An off-centre donor in a parabolic dot

The confinement has ω_x = 4, ω_y = 4 and ω_z = 1. In effective atomic units and without spin, H = ½p² + 8(x − 2)² + 8y² + ½z² − 1/r. Enclose E, the lowest level with even parity under y → −y and even parity under z → −z, in the 3D continuum.

Bounds, including intermediate ones, are rounded outwards (lower ones down, upper ones up), and each ε up to which W ≥ 0 is proved is rounded down. Gaps and percentages come from the printed numbers.

Expanded, H = H₀ − 1/r with H₀ = ½p² + 8ρ² + ½z² − 32x + 32, where ρ² = x² + y². Its normal modes have Ω = 4 along x; Ω = 4 along y; Ω = 1 along z. So its spectrum in the sector starts at E₀ = 4.5.

Dropping the harmonic terms leaves the Coulomb level n = 1, so E ≥ −1/2. Giving 0.205p² to the attraction puts its level n = 1 at −0.5/0.41. Then H₀ − 0.205p² starts at 4.5·√0.59 ≥ 3.4565. Together, E ≥ 2.2369. From above, the trial function e^(−λr) with nℓ, abs(m) = 1s, 0 has ⟨H⟩ = 0.5λ² − λ + 32 + 16.5/λ², and λ = 2.7 gives E ≤ 35.2084.

To prove E ≥ ε, show that H − ε has no negative eigenvalue. For a share t of the kinetic energy, write H − ε = [t(p² + λ²)/2 − 1/r] + W. The bracket is diagonal in the Sturmians, which are Coulomb functions with the common exponent λ and ⟨1/r⟩ = 1. Its entries are tλn − 1, with n = radial nodes + ℓ + 1, so only the first few are negative. If W ≥ 0, then W ≥ WP(PWP)⁻¹PW for any projector P (Aronszajn), and with P on a few Sturmians that leaves a finite matrix. For one function φ, with w = ⟨s, Wφ⟩ on each Sturmian s, the determinant changes sign, so that one negative eigenvalue is lifted, if ⟨φ, Wφ⟩ + Σw²/(tλn − 1) < 0. Sturmians left out of a table have w = 0.

Take t = 0.21, λ = 3 and ε = 3.05. Then H₀ − 0.105p² starts at 4.5·√0.79 ≥ 3.9996. That is at least ε + tλ²/2 = 3.995, so W ≥ 0. For the single Sturmian φ with nℓ, abs(m) = 1s, 0,
  Wφ = [2.37/r + 24.45 + 8ρ² + ½z² − 32x]φ.
The table has each operator's element between s and φ at λ = 1. By scaling, w is their sum with the weights 24.45/3 = 8.15, 8/3³ ≈ 0.29630, 0.5/3³ ≈ 0.018519 and −32/3² ≈ −3.5556, plus 2.37 for s = φ.
s (nℓ, abs(m)) | overlap | ρ² | z² | x | w | tλn − 1 | w²/(tλn − 1)
1s, 0 | 1 | 2 | 1 | 0 | 11.13 | −0.37 | −334.8
2s, 0 | −√2/2 | −3√2 | −3√2/2 | 0 | −7.059 | 0.26 | 191.7
2p, 1 | 0 | 0 | 0 | −√2 | 5.028 | 0.26 | 97.23
3s, 0 | 0 | 2√3 | √3 | 0 | 1.058 | 0.89 | 1.258
3p, 1 | 0 | 0 | 0 | √2/2 | −2.514 | 0.89 | 7.101
3d, 0 | 0 | −√6 | √6 | 0 | −0.6804 | 0.89 | 0.5202
4s, 0 | 0 | −1 | −1/2 | 0 | −0.3056 | 1.52 | 0.061
4d, 0 | 0 | 1 | −1 | 0 | 0.2778 | 1.52 | 0.051
The last column and ⟨φ, Wφ⟩ = 11.13 add up to −26 < 0. That lifts the bracket's only negative entry, so E ≥ 3.05.

Now P takes all Sturmians with n ≤ N. The upper bound is Rayleigh–Ritz's in the same shells, with its own λ, and both are checked in interval arithmetic.
N | functions | λ | t | lower | upper | gap/binding | seconds, given λ
1 | 1 | 3 | 0.21 | 3.0 | 36 | 68 | 0.02
2 | 3 | 3.5 | 0.12 | 3.4 | 21 | 37 | 0.02
3 | 7 | 3.5 | 0.085 | 3.78 | 12.3 | 18 | 0.02
5 | 22 | 4 | 0.052 | 3.96 | 6.5 | 5.3 | 0.02
7 | 50 | 4 | 0.048 | 3.992 | 4.84 | 1.8 | 0.03
10 | 125 | 4 | 0.047 | 4.008 | 4.12 | 0.23 | 0.08
14 | 308 | 5 | 0.0327 | 4.01706 | 4.0218 | 0.0098 | 0.9
17 | 525 | 6 | 0.02381 | 4.01752 | 4.01791 | 8.1e-4 | 4
The binding energy obeys 0.48209 ≤ E₀ − E ≤ 0.48248, and relative gaps use its lower end. The earlier lower bounds fall short of the best upper one by 937% (free atom), 369% (shared kinetic energy) and 201% (one-function projection). For a host like InP (mass 0.08, permittivity 12.5) the energy unit is 13.9 meV, so this level lies about 6.70 meV below E₀.

Keeping only the lowest angular momenta, at N = 14 and the same λ, with t searched afresh:
max ℓ | its weight in ψ at N = 17 (uncertified) | lower | upper
0 | 0.1012 | 2.9 | 35
1 | 0.2395 | 3.4 | 20
2 | 0.2520 | 3.73 | 10.7
3 | 0.1847 | 3.87 | 7.2
4 | 0.1101 | 3.96 | 5.6

At N = 14 and λ = 5, a small t leaves more Sturmians with tλn < 1, and a large t makes W ≥ 0 fail sooner:
t | 1/(tλ) | W ≥ 0 is proved up to ε = | lower
0.003 | 66.7 | 4.4557 | none found
0.008 | 25.0 | 4.3819 | none found
0.02 | 10.0 | 4.2047 | 3.72
0.0327 | 6.12 | 4.01706 | 4.01706
0.065 | 3.08 | 3.5387 | 3.538

The best Ritz function's moments (uncertified), with the first trial's in brackets, are ⟨1/r⟩ ≈ 0.485 (2.70), ⟨x²⟩ ≈ 4.07 (0.137), ⟨y²⟩ ≈ 0.125 (0.137), ⟨z²⟩ ≈ 0.478 (0.137) and ⟨x⟩ ≈ 1.99 (0).

Other levels, bounded the same way:
sector | level | lower | upper | level − E ≥ | ≤
even in y, odd in z | 1 | 5.0624 | 5.0700 | 1.0444 | 1.0525

Varying a factor on the confining frequencies:
factor | E₀ | binding at least | at most
0.3 | 1.35 | 0.47800 | 0.47802
0.7 | 3.15 | 0.47729 | 0.47804
1 | 4.5 | 0.48209 | 0.48248